Two bosons in a one-dimensional trap with a point barrier

Two identical bosons A of mass 1 move on a continuous line, each in a harmonic trap with ħ = ω = 1, at whose centre sits a fixed point barrier B. Pairs repel by gδ(x − x′), with g(AA) = 10 and g(AB) = 2. E is the lowest level of even parity.

Bounds are rounded outwards (lower ones down, upper ones up). Gaps come from the printed numbers.

In mass-scaled coordinates this is a plane oscillator, where a pair of reduced mass μ makes a δ line of strength γ = g√μ: 10√(1/2) = 7.0711 for AA and 2√1 = 2.0000 for AB. Each ordering fills a wedge of angle φ, with cos²φ = (1/2) × 1/1² = 1/2 (45.00°) for AAB and φ = 90° for ABA. Free levels are 1, 3, 3, 5, 5, 5, 7, 7, …, and hard cores on all three pairs give 1 + 180°/90.00° in ABA, so 1 ≤ E ≤ 3.

In the free state with (0, 0) quanta along and across AA, √π V = 7.0711 + 2 × 2.0000 ≈ 11.071, so first order estimates 1 + 11.071/√π = 7.246, beyond even the hard-core value.

Weinstein weakens each line by letting it act on only n Hermite modes. With G their free resolvent, each negative eigenvalue of 1/γ + G(ε) is a level lifted above ε. Take ε = 2.26 and the mode exp(−x²/2), which leaves 1.76 for the motion across. On one line G = Γ(−0.63)/2Γ(−0.13) = 0.2267. Between lines √π G = Σⱼ C(2j, j) 4⁻ʲ cos²ʲφ/(2j + 1 − ε):
AA and AB: −1/1.26 + (1/4)/0.74 + (3/32)/2.74 + (5/128)/4.74 + (35/2048)/6.74 + …, so the whole series gives G = −0.2310
AB and the other AB: −1/1.26, so G = −0.4478.
On AA and the normalized sum of the AB modes (whose coupling to AA gains √2), 1/γ + G = [[0.1414 + 0.2267, −0.3267], [−0.3267, 0.5000 + 0.2267 − 0.4478]], with eigenvalues −0.0062 and 0.653. Of one free level under 2.26, none can stay, so E ≥ 2.26. At 2.31, [[0.415, −0.282], [−0.282, 0.343]] lifts zero of one, too few.

Rayleigh–Ritz with polynomials in each wedge's polar coordinates gives upper bounds. Gaps are relative to the shift from 1, about 1.54.
n | trial functions | lower | upper | gap | time
1 | 6 | 2.26 | 2.64 | 25% | 80 ms
2 | 15 | 2.518 | 2.545 | 1.8% | 80 ms
4 | 45 | 2.5386 | 2.5432 | 0.30% | 90 ms
8 | 91 | 2.5419 | 2.5431 | 0.078% | 0.14 s
16 | 191 | 2.54276 | 2.54310 | 0.022% | 0.27 s
32 | 305 | 2.54298 | 2.54310 | 0.0078% | 0.68 s
So 2.54298 ≤ E ≤ 2.54310. Eight modes give 2.166 without AA (whose trial ⟨V⟩ is 0.037) and 1.850 without AB (whose trial ⟨V⟩ is 0.320).

The same methods enclose the other low levels of this symmetry.
level | free | bounds (lower at n = 8) | all cores hard
second | 3 | [4.16648, 4.16688] | 1 + 180°/45.00° ≈ 5.000 in AAB
third | 3 | [4.4848, 4.4880] | 3 + 180°/90.00° ≈ 5.000 in ABA
fourth | 5 | [6.0769, 6.0780] | 3 + 180°/45.00° ≈ 7.000 in AAB
fifth | 5 | [6.34740, 6.34813] | 5 + 180°/90.00° ≈ 7.000 in ABA
sixth | 5 | [6.4432, 6.4488] | 1 + 540°/90.00° ≈ 7.000 in ABA

Scaling all couplings:
g(AA), g(AB) | lower at n = 16 | upper
1, 0.2 | 1.492101 | 1.492133
5, 1 | 2.25380 | 2.25410
20, 4 | 2.74452 | 2.74482
100, 20 | 2.94441 | 2.94459